Sums of squares for the gap of a qubit chain with a matrix-product ground state

On an infinite chain with the states |0⟩, |1⟩, Ω has amplitudes ⋯A(s₁)A(s₂)⋯, where
A(0) = [[1,0], [1,−1]]
A(1) = [[1,1], [−1,2]]
In H = Σhᵢ, each h projects 3 adjacent sites on the kernel of their density matrix in Ω. Bound the bulk gap Δ.

All bounds are rounded outwards (lower ones down, upper ones up). The percentage width comes from the printed bounds, as does the percentage after “at least”, which is rounded down.

The entries of A(s₁)A(s₂)A(s₃) give the 3-site states that occur in Ω:
(1,1): |000⟩ + |001⟩ + 2|010⟩ + |100⟩ + 3|101⟩ + 3|110⟩ − 3|111⟩
(1,2): |001⟩ − |010⟩ + 3|011⟩ + |100⟩ − 3|110⟩ + 6|111⟩
(2,1): |000⟩ − |001⟩ + |010⟩ + 3|011⟩ − |100⟩ + 3|101⟩ − 6|111⟩
(2,2): −|000⟩ + 2|001⟩ + |010⟩ + 2|100⟩ − 3|101⟩ − 3|110⟩ + 3|111⟩
They span 4 of 8 dimensions. Products of length 2 span all 2×2 matrices and 3 sites have exactly 4 zero-energy states. So on any longer stretch those differ only by their end indices, and Ω is the infinite chain's only one. The range of h, split into the parts P that it does not mix, is the orthogonal complement, spanned by these orthogonal vectors (squared norms in brackets):
P₁: φ₁ = |011⟩ − |101⟩ + |110⟩ (3); φ₂ = 9|000⟩ − |011⟩ − 2|101⟩ − |110⟩ (87)
P₂: φ₃ = |001⟩ − |100⟩ (2); φ₄ = 3|001⟩ − 6|010⟩ + 3|100⟩ − 2|111⟩ (58)

The transfer map E(X) = ΣA(s)XA(s)ᵀ is [[2,1,1,1], [0,1,−1,2], [0,−1,1,2], [2,−3,−3,5]] on X₁₁,X₁₂,X₂₁,X₂₂. From (x − 2)(x − 4)(x² − 3x + 8) = 0 its top eigenvalue is λ = 4, with left eigenvector L = [[2,−1], [−1,2]] and right R = [[2,1], [1,2]]. The next in modulus is 2.83e^(±0.32πi), so the correlation length is 2.89.

Upper bound. Superpose, with phases zˣ = e^(ikx), the states in which site x has B in place of A, where B(0) = 2e₁₁ + e₂₁, B(1) = 3e₁₁ in matrix units eᵢⱼ. A term of H feels only the copies with B under it, and each φ contributes:
φ | N = ⟨φ|BAA + zABA + z²AAB⟩ | tr(N†LNR)/‖φ‖²
φ₁ | (3+3z)e₁₁ + (3+3z)e₂₂ | 36 + 36 cos k
φ₂ | (6+6z)e₁₁ + (−9−9z)e₁₂ + (9+9z)e₂₁ + (−3−3z)e₂₂ | 252/29 + (252/29) cos k
φ₃ | (−1−z)e₁₁ + (2+2z)e₁₂ + (1+z)e₂₁ + (1+z)e₂₂ | 18 + 18 cos k
φ₄ | (−9−9z)e₁₁ + (−9−9z)e₂₁ + (9+9z)e₂₂ | 486/29 + (486/29) cos k
The sum 2304/29 + (2304/29) cos k, over λ³tr(LR) = 384, is the energy per site: 9/29 at k = π/3. Less their component 1 along Ω, copies 0,1,2,3 sites apart overlap by 1, 5/8, −1/32, −43/128, and the Fourier sum of all overlaps is the squared norm per site, 3. So Δ ≤ 3/29. The single mode Σₓe^(ikx)(Oₓ − ⟨O⟩)Ω with O = |1⟩⟨0| and k = π/3 gives 33/145. Optimizing B on 1, 2, 3, 4, 5, 6 sites (4, 8, 16, 32, 64, 128 parameters, 0.1 s) gives Δ ≤ 0.099191, 0.099191, 0.099191, 0.099191, 0.099191, 0.099191 at k = 5π/16.

A short certificate, checked exactly, is M = (1/2){h₁,h₂} + (1/2){h₂,h₃} + {h₁,h₃} + (8/29)h₁ + (81/232)h₂ + (8/29)h₃ ≥ 0, with h² = h. The anticommutators have total weight 1 at each distance up to 2, as in H², and farther terms commute and have products ≥ 0. So the translates of M add up to at most H² − (23/232)H, and Δ ≥ 23/232.

Lower bounds. Let εₘ be the least nonzero level of m consecutive terms with open ends. Terms more than 2 apart commute, so their products are ≥ 0, and ‖h‖ ≤ 1. Squaring the block and adding its translates, as Knabe did, then gives Δ ≥ (mεₘ − 2²)/(m − 2), which no length below makes positive. More flexibly, a semidefinite program makes Σᵢⱼhᵢhⱼ/(m − |i − j|) − γΣhᵢ/m + Y⊗1 − 1⊗Y ≥ 0 on the block, where Y acts on the excited states of m − 1 terms, within each class of strings that they connect. Over all translates Y cancels and only distant products are missing, so H² ≥ γH and Δ ≥ γ.
m | largest matrix | εₘ ≥ | unknowns in Y | γ | seconds
3 | 16 | 0.2493 | 42 | 0.099137 | 0.03
4 | 32 | 0.2257 | 210 | 0.099137 | 0.04
5 | 64 | 0.2256 | 930 | 0.099137 | 0.3
6 | 128 | 0.1795 | 3906 | 0.099137 | 7
7 | 256 | 0.1672 | – | not run | 0.06
8 | 512 | 0.1670 | – | not run | 0.3

What mattered at m = 5. Each version of that inequality is limited by a worst block state (uncertified), whose products at distance 0, 1, … add up to about the best γ, in units of its energy. With Y = 0 it has 18, 32, ≈0, 32, 18% of its energy on successive terms (averaged over degenerate states), whereas Y forces equal shares.
version | % of its energy in the leading parts of h | products by distance | γ
Y = 0 | P₁: 55, P₂: 45 | 1.000, −0.744, −0.295, ≈0, ≈0 | none
no products beyond distance 2 | P₁: 55, P₂: 45 | 1.0000, −0.6983, −0.2026 | 0.099137
full | P₁: 56, P₂: 44 | 1.0000, −0.6983, −0.2026, ≈0, ≈0 | 0.099137
The best trial state puts 56, 44% of its energy in P₁, P₂.

So 23/232 ≤ Δ ≤ 0.099191, a width of 0.054% of the upper bound. The level ε₈ exceeds Δ by at least 68%. A ring of 14 sites has gap 0.103 (uncertified), but these bounds are for the infinite chain.